Magnetization steps of spins 1/2 on a tube of 3 stacked hexagons

All 18 sites have spin s = 1/2. H = Σ J Sᵢ·Sⱼ over 30 bonds:
J = 1 on the path 1–2–…–6, the path 7–8–…–12, the path 13–14–…–18, 1–6, 1–7, 2–8, 3–9, 4–10, 5–11, 6–12, 7–12, 7–13, 8–14, 9–15, 10–16, 11–17, 12–18, 13–18
Bound the lowest energy E(S) of each total spin. With M the total Sᶻ, which M are provably the ground state's in H − hM?

Bounds on E(S) are rounded outwards (lower ones down, upper ones up). Gaps, steps and percentages come from the printed numbers.

The polarized state has E(9) = 30×0.25 = 7.5. A magnon Σ uᵢS⁻ᵢ lowers this by ε if εuᵢ = Σⱼ J sⱼ(uᵢ − uⱼ). Here Σⱼ J sⱼ is 1.5 on {1…6,13…18} and 2 on {7…12}, which leads to ε(ε − 1/2)³(ε − 1)²(ε − 3/2)³(ε − 2)⁵(ε − 5/2)(ε − 3)²(ε − 7/2) = 0. The largest ε is 3.5. Magnons are bosons whose hard cores and SᶻSᶻ repulsion (J > 0) only raise the energy, so E(9 − k) ≥ 7.5 − 3.5k, and ε is the saturation field. A mode with this ε has u = 2 on {8,10,12}, 1 on {1,3,5,13,15,17}, −1 on {2,4,6,14,16,18} and −2 on {7,9,11}.

For S = 3, split H − 2M into solvable pieces and their symmetry images, whose minima add up to a lower bound. S(A) sums the spins on the sites A, and a ⊗ b → c gives the sizes of two spins and of their sum. M′ is a piece's own M:
  0.5 S₁·S₂ − 0.5M′ is least at 1/2 ⊗ 1/2 → 0: 0.5×(−0.75) − 0.5×0 = −0.375 [12 images]
  0.5 S(1,8)·S(2,7) − 0.5M′ is least at 1 ⊗ 1 → 0: 0.5×(−2) − 0.5×0 = −1 [12 images]
Bonds in several pieces get their full J: 2×0.5 = 1 on 1–2, 1–7, 7–8 (and bonds equivalent by symmetry). The pieces' fields total 4×0.5 = 2 on every site. The sum is −12×0.375 − 12×1 = −16.5, so at M = S, E(S) ≥ −16.5 + 2S.

A moment bound minimizes ⟨H⟩ requiring only ⟨O†O⟩ ≥ 0 for spin polynomials O of a given degree (at degree 3, scalars and vectors on connected sites), and that S² acts as S(S+1) in the moments used. From degree 2 it also uses two facts about a sector's lowest state: ⟨[H, Sᵢ·Sⱼ×Sₖ]⟩ = 0, and ⟨[O, [H, O]]⟩ ≥ 0 for O = Σ c Sᵢ·Sⱼ. At S = 3 the sizes are 14 (<0.1 s), 474 (1 s) and 1517 (6 s) moments. Certified bounds on E(S), with the pieces retuned for each S:
S | multiplets | magnons ≥ | pieces ≥ | degree 1 ≥ | degree 2 ≥ | degree 3 ≥ | trial ≤
8 | 17 | 4.000 | 4.000 | −9.496 | 3.999 | 3.999 | 4.000
7 | 135 | 0.500 | 0.500 | −12.401 | 0.691 | 0.754 | 0.777
6 | 663 | −3.000 | −3.000 | −14.936 | −2.225 | −2.097 | −2.032
5 | 2244 | −6.500 | −6.500 | −17.103 | −4.746 | −4.590 | −4.479
4 | 5508 | −10.000 | −8.500 | −18.905 | −6.881 | −6.731 | −6.584
3 | 9996 | −13.500 | −10.500 | −20.345 | −8.598 | −8.478 | −8.325
2 | 13,260 | −17.000 | −12.000 | −21.423 | −9.878 | −9.786 | −9.641
1 | 11,934 | −20.500 | −12.000 | −22.141 | −10.714 | −10.633 | −10.535
0 | 4862 | −24.000 | −12.000 | −22.501 | −11.103 | −11.019 | −10.986

Relative to the spectrum's width, about 7.5 + 10.986 = 18.486, the worst gaps to the trial energies are 70% for magnons (at S = 0), 13% for pieces (at S = 2), 73% for degree 1 (at S = 8), 1.6% for degree 2 (at S = 4) and 0.83% for degree 3 (at S = 3).

M = S is lowest wherever its trial energy − hS is below the lower bound − hS′ of every other spin S′. That proves these steps below saturation:
  M = 0 between h = 0 and −10.633 + 10.986 = 0.353
  M = 1 between h = −10.535 + 11.019 = 0.484 and −9.786 + 10.535 = 0.749
  M = 2 between h = −9.641 + 10.633 = 0.992 and −8.478 + 9.641 = 1.163
  M = 3 between h = −8.325 + 9.786 = 1.461 and −6.731 + 8.325 = 1.594
  M = 4 between h = −6.584 + 8.478 = 1.894 and −4.59 + 6.584 = 1.994
  M = 5 between h = −4.479 + 6.731 = 2.252 and −2.097 + 4.479 = 2.382
  M = 6 between h = −2.032 + 4.59 = 2.558 and 0.754 + 2.032 = 2.786
  M = 7 between h = 0.777 + 2.097 = 2.874 and 4 − 0.777 = 3.223
  M = 8 between h = 4 − 0.754 = 3.246 and 7.5 − 4 = 3.5
The widest of these, at M = 0, spans 10% of the saturation field. The graph is bipartite, so Lieb–Mattis gives S = 0 at h = 0 without any numerics.